Bazley's bounds for two electrons on a sphere around a magnetic monopole

Two electrons on a sphere that is pierced evenly by one flux quantum have H = ½(π₁² + π₂²) + V, with V = 5/r along the chord r, for unit radius. For a radius of 5 bohr the energy is E/25 hartree. The π are kinetic momenta, every Landau level is kept, and there is no Zeeman term. E is the second level with total angular momentum 0, whose states are spatially antisymmetric.

Bounds are rounded outwards (lower ones down, upper ones up). Gaps and other percentages come from the printed numbers.

Write the state as f(r) times the free state in the lowest Landau level. On f, H = 1/2 + K + V, and means ⟨…⟩ have the weight r³ on [0, 2]. Here Krᵏ = ¼k(k + 4) rᵏ − k(k + 2) rᵏ⁻², so Kr² = −8 + 3r² and Kr⁴ = −24r² + 8r⁴. ⟨Krᵏ⟩ = 0 and ⟨r⟩ = 8/5 give ⟨r⁻¹⟩ = 2/3, ⟨r²⟩ = 8/3, ⟨r³⟩ = 32/7, ⟨r⁴⟩ = 8, ⟨r⁵⟩ = 128/9, ⟨r⁶⟩ = 128/5, ⟨r⁷⟩ = 512/11, ⟨r⁸⟩ = 256/3 and ⟨r⁹⟩ = 2048/13.

K has eigenfunctions f₀ = 1, f₁ = 1 − (3/8)r² and f₂ = 1 − r² + (5/24)r⁴, at 0, 3 and 8, and ⟨f₁²⟩ = ⟨1 − (3/4)r² + (9/64)r⁴⟩ = 1 − 2 + 9/8 = 1/8 and ⟨f₂²⟩ = ⟨1 − 2r² + (17/12)r⁴ − (5/12)r⁶ + (25/576)r⁸⟩ = 1 − 16/3 + 34/3 − 32/3 + 100/27 = 1/27. If P projects on the first n, Schwarz's inequality gives Bazley's V ≥ P(PV⁻¹P)⁻¹P. K plus this smaller operator is an n × n matrix with all other levels untouched, so its levels are lower bounds. V⁻¹ = r/5 needs
⟨f₀|r|f₀⟩ = ⟨r⟩ = 8/5
⟨f₀|r|f₁⟩ = ⟨r − (3/8)r³⟩ = 8/5 − 12/7 = −4/35
⟨f₁|r|f₁⟩ = ⟨r − (3/4)r³ + (9/64)r⁵⟩ = 8/5 − 24/7 + 2 = 6/35
⟨f₀|r|f₂⟩ = ⟨r − r³ + (5/24)r⁵⟩ = 8/5 − 32/7 + 80/27 = −8/945
⟨f₁|r|f₂⟩ = ⟨r − (11/8)r³ + (7/12)r⁵ − (5/64)r⁷⟩ = 8/5 − 44/7 + 224/27 − 40/11 = −268/10395
⟨f₂|r|f₂⟩ = ⟨r − 2r³ + (17/12)r⁵ − (5/12)r⁷ + (25/576)r⁹⟩ = 8/5 − 64/7 + 544/27 − 640/33 + 800/117 = 6616/135135.
Normalized, V⁻¹ ≈ [[0.3200, −0.06465, −0.008798], [−0.06465, 0.2743, −0.07578], [−0.008798, −0.07578, 0.2644]], which is inverted before rounding.
For n = 2, inverting and adding K gives [[3.281, 0.773], [0.773, 6.828]], with second eigenvalue 5.0545 + √(1.7735² + 0.773²) ≈ 6.989 < 8, so E − 1/2 ≥ 6.989.
For n = 3, inverting and adding K gives [[3.3130, 0.8811, 0.3628], [0.8811, 7.1938, 1.2314], [0.3628, 1.2314, 12.1476]], with second eigenvalue 7.062 < 15, so E − 1/2 ≥ 7.062.

From above, ⟨1/r − (3/8)r⟩ = 2/3 − 3/5 = 1/15 and ⟨1/r − (3/4)r + (9/64)r³⟩ = 2/3 − 6/5 + 9/14 = 23/210 give the Ritz matrix [[3.333, 0.943], [0.943, 7.381]], with second eigenvalue 5.357 + √(2.024² + 0.943²) ≈ 7.590. Here are the bounds on E − 1/2, with gaps relative to V's shift of this level, about 4.08.
n | lower | upper | gap
2 | 6.989 | 7.590 | 15%
3 | 7.062 | 7.101 | 0.96%
4 | 7.074 | 7.089 | 0.37%
8 | 7.0830 | 7.0845 | 0.037%
16 | 7.08408 | 7.08426 | 0.0044%
32 | 7.084224 | 7.084246 | 0.00054%
The last step divides the gap by 0.0044/0.00054 ≈ 8.1 ≈ 2^3.0, and 92% of the rest is the lower bound's, measured from the middle of the final enclosure. Even functions miss the cusp f′(0)/f(0) = 5/3. Inner projections and Rayleigh–Ritz on 6 powers of r, odd ones included (20 ms), give 7.0842442913 ≤ E − 1/2 ≤ 7.0842442932. Altogether 7.5842442913 ≤ E ≤ 7.5842442932.